Choosing N-representability conditions beyond P, Q and G: 10 electrons in 9 orbitals of Fe(CH₃)₃⁻ with its Fe–C2, Fe–C6 and Fe–C10 bonds stretched to 3.45 Å

Fe(CH₃)₃⁻, trigonal planar at the metal, with its Fe–C2, Fe–C6 and Fe–C10 bonds stretched from 2.05 to 3.45 Å. Its heavy atoms lie in the xz plane. We keep 10 electrons in 9 localized ROHF/def2-SVP orbitals of the triplet, and freeze the other 44. Filled in the mean field: 1 = dxy(Fe), 2 = σ(Fe–C10), 3 = σ(Fe–C2), 4 = σ(Fe–C6). Half filled: 5 = d(Fe), 6 = d′(Fe). Empty: 7 = s(Fe) − sp(C2) − sp(C6) − sp(C10), 8 = outer s(Fe), 9 = outer p(Fe). Outer orbitals lie beyond the valence shells.

H = Σ h_pq E_pq + ½ Σ (pq|rs)(E_pq E_rs − δ_qr E_ps), where E_pq = a_p†a_q + b_p†b_q, and a and b annihilate up and down electrons. Our bounds are for this finite model, defined by these rounded integrals, with h_pq = h_qp, (pq|rs) = (qp|rs) = (rs|pq) and all others zero. Repulsion integrals under 15 were replaced by their mean field. All energies are in millihartree.
h11 = −4396, h22 = −1966, h33 = −1966, h44 = −1965, h55 = −4439, h66 = −4350, h77 = −2062, h88 = −1664, h99 = −2229, h23 = −92, h24 = −92, h25 = 156, h26 = −4, h27 = −222, h28 = 177, h29 = 166, h34 = −86, h35 = −76, h36 = −4, h37 = −222, h38 = 178, h39 = −119, h45 = −76, h46 = −4, h47 = −222, h48 = 178, h49 = −118, h56 = 36, h59 = −1, h67 = −49, h68 = −61, h78 = 346, h79 = 1, h89 = −1
(11|11) = 913, (11|22) = 218, (11|33) = 217, (11|44) = 217, (11|55) = 856, (11|66) = 868, (11|77) = 272, (11|88) = 254, (11|99) = 346, (22|22) = 432, (22|33) = 126, (22|44) = 126, (22|55) = 219, (22|66) = 215, (22|77) = 220, (22|88) = 160, (22|99) = 243, (33|33) = 432, (33|44) = 127, (33|55) = 220, (33|66) = 217, (33|77) = 219, (33|88) = 160, (33|99) = 195, (44|44) = 432, (44|55) = 220, (44|66) = 217, (44|77) = 219, (44|88) = 160, (44|99) = 195, (55|55) = 945, (55|66) = 848, (55|77) = 273, (55|88) = 256, (55|99) = 346, (66|66) = 924, (66|77) = 272, (66|88) = 253, (66|99) = 337, (77|77) = 227, (77|88) = 174, (77|99) = 231, (88|88) = 170, (88|99) = 197, (99|99) = 287
(15|15) = 36, (16|16) = 26, (27|27) = 57, (29|29) = 42, (37|37) = 56, (39|39) = 16, (47|47) = 56, (49|49) = 16, (56|56) = 40, (78|78) = 16, (79|79) = 53
(11|23) = 18, (11|24) = 18, (11|25) = −38, (11|27) = 51, (11|28) = −39, (11|29) = −51, (11|34) = 16, (11|35) = 18, (11|37) = 52, (11|38) = −39, (11|39) = 26, (11|45) = 18, (11|47) = 51, (11|48) = −39, (11|49) = 25, (11|56) = −18, (11|67) = 16, (11|68) = 21, (11|78) = −82, (22|27) = −92, (22|28) = −20, (22|29) = 37, (22|37) = 27, (22|47) = 27, (22|79) = −84, (33|27) = 27, (33|37) = −91, (33|38) = −19, (33|39) = −18, (33|47) = 27, (33|49) = 18, (33|79) = 42, (44|27) = 27, (44|37) = 27, (44|39) = 18, (44|47) = −91, (44|48) = −19, (44|49) = −18, (44|79) = 42, (55|23) = 18, (55|24) = 18, (55|25) = −42, (55|27) = 51, (55|28) = −40, (55|29) = −51, (55|34) = 16, (55|35) = 21, (55|37) = 51, (55|38) = −41, (55|39) = 26, (55|45) = 21, (55|47) = 51, (55|48) = −41, (55|49) = 25, (55|67) = 17, (55|68) = 20, (55|78) = −84, (66|23) = 18, (66|24) = 18, (66|25) = −37, (66|27) = 52, (66|28) = −39, (66|29) = −49, (66|34) = 16, (66|35) = 18, (66|37) = 52, (66|38) = −39, (66|39) = 24, (66|45) = 18, (66|47) = 52, (66|48) = −39, (66|49) = 24, (66|67) = 18, (66|68) = 23, (66|78) = −82, (77|78) = −19, (88|27) = 16, (88|29) = −17, (88|37) = 16, (88|47) = 16, (88|78) = −18, (99|28) = −22, (99|29) = −22, (99|37) = 27, (99|38) = −19, (99|39) = 15, (99|47) = 27, (99|48) = −19, (99|49) = 15, (99|78) = −36
(27|29) = −41, (27|79) = 26, (37|39) = 21, (47|49) = 20

How cheaply can we bound the energy E of the lowest triplet to within 1.5? The variational 2-RDM (two-electron reduced density matrix) lower bound, or bootstrap, is a semidefinite program. Its unknowns are the one- and two-body moments (expectation values), and it minimizes ⟨H⟩ under conditions that the true state meets. The moments that it finds, the minimizer, need not be those of any state. They can be taken real, and averaged over spin rotations and the changes of orbitals' signs that leave H unchanged. For an open shell, averaging over rotations makes the program smaller but the bound weaker. We start with the sum rules ⟨N⟩ = 10, ⟨E_pq N⟩ = 10⟨E_pq⟩ and ⟨S²⟩ = 2, and with ⟨O†O⟩ ≥ 0 for every O that removes two electrons (the P condition), adds two (Q) or moves one (G). At each step we try further conditions, going on to larger ones, up to a limit, if none gains much. We shortlist them by their results, and from that list keep the cheapest that meets the target, or else the cheapest that gains at least three quarters as much as the best.

For orbital 1, say, α1 = a1†a1, β1 = b1†b1, α1′ = 1 − α1, n1 = E11, q1 = n1 − 1, S1 is its spin, and z1, s1 and d1 project on zero, single and double occupation. A configuration lists the number of electrons in each orbital. The upper bound comes from a truncated configuration-interaction (CI) trial state, here CISDT (up to three electrons moved from 122221000), at −16291.34. Its main configurations, with their weights rounded down, are 122221000 83.8%, 122212000 6.3%, 102221200 1.9%, 102221101 1.6%, 122021200 1.2%, 120221200 1.1%. We build several such states with the help of full CI, which is affordable here, and pick one with a small error. Full CI also guides the search, by showing how much is left to gain. Numbers are computed in floating point unless they are called proved. Proved bounds are rounded outwards. Unproved energies and gains can be off by 1 in their last digit, as we round them so that they add up. Working uses the printed numbers, an expectation value given without working uses the unrounded moments, and a 0 may be a small number rounded.

Step 1. P, Q and G give −16296.19, which leaves a gap of 4.85. We show a few of the moments, rounded, in units of 10⁻⁴. We mostly pick ones that differ a lot from the trial state's, or that a test below depends on.
moment | meaning | trial state | minimizer
q1 | excess electrons in dxy(Fe) | 0 | 337
n8n9 | electrons in outer s(Fe) times electrons in outer p(Fe) | 2 | 321
q1q6 | excess electrons in dxy(Fe) times excess electrons in d′(Fe) | 0 | −137
S1·S2 | spin correlation of dxy(Fe) and σ(Fe–C10) | 0 | 212
S1·S3 | spin correlation of dxy(Fe) and σ(Fe–C2) | 0 | 141
S6·S7 | spin correlation of d′(Fe) and orbital 7 | 1 | −201
E97 | an electron from orbital 7 to outer p(Fe) | −238 | −305
Against the trial state, the minimizer changes the terms of H that move no electrons by +23.2. Among the others, it saves most on moving an electron from orbital 7 to outer p(Fe) (−3.2), then a pair from σ(Fe–C10) to outer p(Fe) (−2.2), then an electron from σ(Fe–C10) to d(Fe) (−2.0).

Erdahl's T1 condition is ⟨O†O + OO†⟩ ≥ 0 for any sum O of products of three annihilators. The three-body terms cancel. T2 is like T1, but for products of a creator followed by two annihilators. The negative eigenvalues of the whole T1 matrix, over spin orbitals, add up to −5565 in those units, with most weight on products of the orbitals 248 (6%), 238 (6%), 239 (5%) and 249 (5%). Those of T2 add up to −23876, led by 2†12 (2%), 9†28 (2%), 7†38 (2%) and 7†48 (2%).

To find the numbered tests, we scan thousands of simple inequalities at the minimizer, and pick a few that it breaks, favouring short ones with a large estimated gain.

(1) While dxy(Fe) holds one electron, the other orbitals have spin ½ or 3/2, to make 1 in all. Then S1·S = ½(S² + S1² − (S − S1)²) is 1 or −½. So S1·S ≤ s1.
⟨S1·S⟩ = ⟨¾ s1 + S1·S2 + S1·S3 + S1·S4 + S1·S5 + S1·S6 + S1·S7 + S1·S8 + S1·S9⟩ = ¾(9662) + 212 + 141 + 135 + 187 + 2187 + 138 + (−38) + 101 = 10309.5
⟨s1 − S1·S⟩ = 9662 − 10309.5 = −647.5, which is impossible. The trial state gives 0.1.

(2) X = q1 + q6, the electrons in dxy(Fe) and d′(Fe) less 2, takes integer values, so X² ≥ X.
⟨X⟩ = ⟨q1 + q6⟩ = 337 + 775 = 1112
⟨X²⟩ = ⟨2 − s1 − s6 + 2 q1q6⟩ = 20000 − 9662 − 9166 + 2(−137) = 898
⟨½X(X − 1)⟩ = ½(898) − ½(1112) = −107, which is impossible. The trial state gives 0.1.

(3) An odd number of electrons in outer s(Fe) and outer p(Fe) leaves a net spin. With Y = 2 q1 − n8 + n9 − 1 and T = S8 − S9, Y + 2Tz is odd, so its square is at least 1, and averaging over rotations gives 3Y² + 4T² ≥ 3.
⟨Y²⟩ = ⟨5 − 4 q1 + 3 n8 − n9 − 4 s1 + 2 d8 + 2 d9 − 4 q1n8 + 4 q1n9 − 2 n8n9⟩ = 50000 − 4(337) + 3(202) − 611 − 4(9662) + 2(28) + 2(149) − 4(67) + 4(−155) − 2(321) = 8823
⟨T²⟩ = ⟨¾ s8 + ¾ s9 − 2 S8·S9⟩ = ¾(147) + ¾(314) − 2(8) ≈ 330
⟨3Y² + 4T² − 3⟩ = 3(8823) + 4(330) − 30000 = −2211, which is impossible. The trial state gives 23.6.

T2′ extends T2 by letting each of its two squares add its own single annihilators, on any of the same orbitals, to O. Braces limit O to some orbitals. Three sets in braces give the orbitals for each of O's three factors. Doublet or quartet limits O to that spin. We can ask that a few orbitals have a positive reduced density matrix, with only the electron numbers and spins that the other orbitals can complete. Its higher moments are new unknowns, shared with any other condition on those orbitals. A triangle inequality says that the probabilities of an occupation pattern on three spin orbitals and of its opposite have a nonnegative sum.
A condition's cost is its number of Lagrange multipliers: one for an equation or inequality, and r(r + 1)/2 for each spin block with r rows, which makes 10044 for P, Q and G. Its least eigenvalue is that of its matrix at the current minimizer, in the moments' units, with a row for each distinct product of operators. Its gain is the rise in the bound when we add it and solve again. A density matrix has a row for each allowed state. Higher moments are chosen to make the least eigenvalue as large as possible, even where kept conditions share them.
To search for good orbitals for a type of condition, we estimate the gains of many choices, solve with up to three of the most promising, and list the best. Other candidates may just take the orbitals of a numbered test. In all we solve with 15 conditions, and list 10.
condition | cost | least eigenvalue | gain
(1) alone | 1 | – | 0.10
density matrix of {1,6} | 15 | −13 | 0.27
T2′ on {1,2} | 81 | −152 | 0.01
density matrix of {1,8,9} | 105 | −4.9 | 0.05
doublet T1 on {8,9}{2,4,8}{3,4,5} | 496 | −91 | 0.33
(3) for every choice of orbitals | 504 | – | 0.04
T1 on {3,4}{2,3,4}{3,4,7,8,9} | 520 | −98 | 0.87
T2 on {3,4,7,9}†{7,9}{3,4,7} | 1200 | −87 | 0.48
quartet T2 on {2,3,7,8,9} | 1275 | −58 | 0.70
all triangle inequalities | 1632 | −77 | 0.06
We keep T1 on {3,4}{2,3,4}{3,4,7,8,9}, and the gap falls to 3.98.

Step 2.
moment | meaning | trial state | minimizer
q1 | excess electrons in dxy(Fe) | 0 | 236
z2 | σ(Fe–C10) empty | 443 | 524
S1·S2 | spin correlation of dxy(Fe) and σ(Fe–C10) | 0 | 214
S6·S7 | spin correlation of d′(Fe) and orbital 7 | 1 | −342
E92² | a pair from σ(Fe–C10) to outer p(Fe) | −1347 | −1813

The negative eigenvalues of T1 add up to −3600, led by 267 (6%), 129 (5%), 119 (4%) and 127 (4%). Those of T2 add up to −17462, led by 7†67 (4%), 2†12 (3%), 7†17 (2%) and 7†27 (2%).

(4) The spin of dxy(Fe) can couple to σ(Fe–C10) only while that holds one electron, and S1·S2 is −¾ in a singlet and ¼ in a triplet. So S1·S2 ≤ ¼ s2.
⟨¼ s2 − S1·S2⟩ = ¼(263) − 214 ≈ −148, which is impossible. The trial state gives 32. Mixing in 148/180 ≈ 82% of the trial state would repair it, so alone it can close at most that much of the gap.

(5) This tests a diagonal element of T1 on dxy(Fe) and outer p(Fe), with u = a1b1a9, writing (u,v) for ⟨u†v + vu†⟩.
(u,u) = ⟨α1β1α9 + α1′β1′α9′⟩ = ⟨½ − ½ q1 − ½ s1 + ½ q1n9⟩ = 5000 − ½(236) − ½(9764) + ½(−156) = −78, which is impossible. The trial state gives 0.

We solve with 24 conditions, and list 12. From a long list like this one we also drop some at random, but never the best of all.
condition | cost | least eigenvalue | gain
(4) alone | 1 | – | 0.02
T1 on {1,9} | 3 | −78 | 0.04
density matrix of {1,9} | 15 | −19 | 0.04
(4) for every choice of orbitals | 72 | – | 0.05
T2 on {2,3,5,6}†{1}{1,2,3,5} | 484 | −224 | 0.06
T2′ on {2,7,9} | 606 | −46 | 0.09
quartet T2 on {2,3,7,8,9} | 1275 | −35 | 0.27
T1 on {7,8,9}{2,3,4,9}{2,4,7,8,9} | 1843 | −36 | 0.46
T1 on {2,3,4,7,8,9} | 2695 | −38 | 0.85
T2′ on {3,4,7,9} | 2928 | −72 | 0.41
T1 on {2,4}{4,7,8,9}{1,2,3,5,7,8,9} | 3468 | −145 | 0.43
T2′ on {2,3,4,7,8,9}†{3,4}{2,3,4,7} | 4035 | −29 | 0.28
We keep T1 on {2,3,4,7,8,9}, and the gap falls to 3.13.

Step 3.
moment | meaning | trial state | minimizer
z4 | σ(Fe–C6) empty | 163 | 197
S1·S2 | spin correlation of dxy(Fe) and σ(Fe–C10) | 0 | 190
S1·S4 | spin correlation of dxy(Fe) and σ(Fe–C6) | 0 | 113
S6·S7 | spin correlation of d′(Fe) and orbital 7 | 1 | −319
E97 | an electron from orbital 7 to outer p(Fe) | −238 | −277

The negative eigenvalues of T1 add up to −2210, led by 267 (9%), 129 (7%), 127 (6%) and 119 (5%). Those of T2 add up to −11671, led by 7†67 (5%), 2†12 (4%), 4†14 (2%) and 3†13 (2%).

(6) The spin of dxy(Fe) can couple to σ(Fe–C6) only while that holds one electron. So S1·S4 ≤ ¼ s4.
⟨¼ s4 − S1·S4⟩ = ¼(136) − 113 = −79, which is impossible. The trial state gives 20.3. So alone it can close at most 79/99.3 ≈ 80% of the gap.

We solve with 17 conditions, and list 12.
condition | cost | least eigenvalue | gain
(6) alone | 1 | – | 0.00
(6) for every choice of orbitals | 72 | – | 0.02
density matrix of {3,4,7,9} | 944 | −0.69 | 0.47
all triangle inequalities | 1632 | −58 | 0.03
T1 on {7,8,9}{2,3,4,9}{2,4,7,8,9} | 1843 | 0 | 0.00
doublet T1 on {1,7,9}{1,2,5,6}{1,3,4,5,6} | 3828 | −147 | 0.13
T1 on {2,3,4,5,7,8,9} | 6958 | −19 | 0.38
T1 on {1,2,4,6}{1,6,7,8}{1,2,3,5,6,9} | 10055 | −146 | 0.15
T2′ on {2,3,4,7,9} | 10455 | −49 | 0.53
T2′ on {2,3,4,7}†{1,6,7,9}{2,3,4,7} | 11421 | −207 | 0.15
T1 on {1,2,3,4,5,7,8,9} | 15792 | −148 | 0.45
quartet T2 on {2,3,4,5,6,7,8,9} | 25200 | −193 | 0.79
The last addition has cut the gain of T1 on {7,8,9}{2,3,4,9}{2,4,7,8,9} from 0.46 to 0.00. We keep quartet T2 on {2,3,4,5,6,7,8,9}, and the gap falls to 2.34.

Step 4.
moment | meaning | trial state | minimizer
q1 | excess electrons in dxy(Fe) | 0 | 113
q1q6 | excess electrons in dxy(Fe) times excess electrons in d′(Fe) | 0 | −38
S1·S2 | spin correlation of dxy(Fe) and σ(Fe–C10) | 0 | 103
S1·S4 | spin correlation of dxy(Fe) and σ(Fe–C6) | 0 | −95
E97 | an electron from orbital 7 to outer p(Fe) | −238 | −276
Against the trial state, the minimizer changes the terms of H that move no electrons by +10.13. Among the others, it saves most on moving an electron from orbital 7 to outer p(Fe) (−1.42), then a pair from σ(Fe–C10) to outer p(Fe) (−1.31), then an electron from σ(Fe–C10) to d(Fe) (−0.96).

The negative eigenvalues of T1 add up to −1001, led by 129 (13%), 119 (12%), 127 (10%) and 149 (7%). Those of T2 add up to −4805, led by 2†12 (7%), 4†14 (5%), 3†13 (4%) and 4†13 (3%).

(7) X = q1 + q6 − n8 takes integer values, so X² ≥ X.
⟨X⟩ = ⟨q1 + q6 − n8⟩ = 113 + 726 − 39 = 800
⟨X²⟩ = ⟨2 + n8 − s1 − s6 + 2 d8 + 2 q1q6 − 2 q1n8 − 2 q6n8⟩ = 20000 + 39 − 9887 − 9251 + 2(1) + 2(−38) − 2(34) − 2(0) = 759
⟨½X(X − 1)⟩ = ½(759) − ½(800) = −20.5, which is impossible. The trial state gives 3.1.

We solve with 10 conditions, and list 9.
condition | cost | least eigenvalue | gain
(7) for every choice of orbitals | 252 | – | 0.01
density matrix of {3,4,7,9} | 944 | −0.42 | 0.34
all triangle inequalities | 1632 | −60 | 0.04
density matrices of {1,2,5,6} and {3,4,7,9} | 1888 | −2.5 | 0.44
T2 on {1,2,3,5,6,9}†{1,7}{1,2,5,6,9} | 8040 | −151 | 0.05
T2′ on {2,3,4,7,9} | 10455 | −31 | 0.29
doublet T1 | 28920 | −133 | 0.39
all of T1 | 32490 | −133 | 0.39
T2 on {1,2,3,4,5,6,7,9}†{1,2,3,7,9}{1,5,6,7,9} | 65584 | −238 | 0.16
We keep the density matrix of {3,4,7,9}, and the gap falls to 2.00.

Step 5.
moment | meaning | trial state | minimizer
q1 | excess electrons in dxy(Fe) | 0 | 81
q1n9 | excess electrons in dxy(Fe) times electrons in outer p(Fe) | 0 | −87
S1·S2 | spin correlation of dxy(Fe) and σ(Fe–C10) | 0 | 97
S1·S4 | spin correlation of dxy(Fe) and σ(Fe–C6) | 0 | −94
E97 | an electron from orbital 7 to outer p(Fe) | −238 | −270

The negative eigenvalues of T1 add up to −881, led by 129 (14%), 127 (11%), 119 (10%) and 139 (6%). Those of T2 add up to −4397, led by 2†12 (8%), 3†13 (6%), 4†14 (5%) and 4†13 (4%).

(8) This tests the amplitude for moving an electron from orbital 7 to outer p(Fe) with the T1 operators u = a1b1a9 and v = a1b1a7.
(u,u) = ⟨α1β1α9 + α1′β1′α9′⟩ = ⟨½ − ½ q1 − ½ s1 + ½ q1n9⟩ = 5000 − ½(81) − ½(9919) + ½(−87) = −43.5, which is already impossible
(v,v) = ⟨α1β1α7 + α1′β1′α7′⟩ = ⟨½ − ½ q1 − ½ s1 + ½ q1n7⟩ = 5000 − ½(81) − ½(9919) + ½(79) = 39.5
(u,v) = ⟨−a9†a7 + a9†a7α1 + a9†a7β1⟩ = ⟨½ E97q1⟩ = ½(−13) = −6.5
For O = 7u + v, (O,O) = 49(−43.5) + 39.5 + 14(−6.5) = −2183, which is impossible. The trial state gives 0.

condition | cost | least eigenvalue | gain
(8) with any coefficients | 3 | −44 | 0.03
density matrix of {1,7,9} | 105 | −3.5 | 0.03
density matrices of {1,2,5,6} and {3,4,7,9} | 1888 | −2.3 | 0.10
quartet T2 on {1,2,3,4,6,7,9} | 10878 | −76 | 0.00
doublet T1 | 28920 | −128 | 0.26
T2 on {1,3,4,5,6,7,9}†{2,6,7}{1,3,4,5,6,7,8,9} | 58464 | −121 | 0.08
We keep doublet T1, and the gap falls to 1.74.

Step 6.
moment | meaning | trial state | minimizer
q1 | excess electrons in dxy(Fe) | 0 | 57
s1 | dxy(Fe) singly occupied | 10000 | 9943
S1·S7 | spin correlation of dxy(Fe) and orbital 7 | 1 | −80
E97 | an electron from orbital 7 to outer p(Fe) | −238 | −264
E92² | a pair from σ(Fe–C10) to outer p(Fe) | −1347 | −1571

The negative eigenvalues of T2 add up to −1243, led by 4†14 (8%), 3†13 (8%), 4†13 (7%) and 3†14 (7%).

condition | cost | least eigenvalue | gain
density matrices of all pairs | 540 | −1.5 | 0.02
all triangle inequalities | 1632 | 0.13 | 0.00
density matrices of {1,2,5,6} and {3,4,7,9} | 1888 | −0.23 | 0.06
T2′ on {2,3,4,7,8,9} | 30201 | −13 | 0.29
T2 on {2,3,4,5,6,7,9}†{2,3,4,5,7,9}{2,3,4,6,7,9} | 65163 | −21 | 0.16
We keep T2′ on {2,3,4,7,8,9}, and the gap falls to 1.45.

These six additions cost 88480, and meet the target. Leaving out each addition in turn would lose 0.00, 0.00, 0.15, 0.03, 0.16 and 0.29. So T1 on {2,3,4,7,8,9}, the costliest that the target can spare, could now be dropped, which would save 2695 and leave a gap of 1.45. For comparison, P, Q and G would leave 2.32 with all of T1 at a cost of 32490, or 0.93 with all of T2′ at a cost of 332028.

For the member of the multiplet with Sz = S, which S₊ annihilates, instead of the average over rotations, P, Q and G alone would cost 29151 and leave an energy gap of 3.32.

For the conditions that we kept, the Lagrange multipliers write H as a constant plus terms with nonnegative expectation values (a sum-of-squares certificate, too long to print). Rounding them and the trial state, checking in exact arithmetic and rounding the result outwards proves −16292.80 ≤ E ≤ −16291.34.
Evaluating the certificate in the trial state shows where the remaining gap is, rounded so as to add up: 0.06 in P, 0.26 in Q, 0.32 in G, 0.11 in quartet T2 on {2,3,4,5,6,7,8,9}, 0.14 in the density matrix of {3,4,7,9}, 0.14 in doublet T1 and 0.42 in T2′ on {2,3,4,7,8,9}. The other conditions have under 0.01 each. Full CI gives −16292.15, so 0.81 of the gap is the trial state's own error.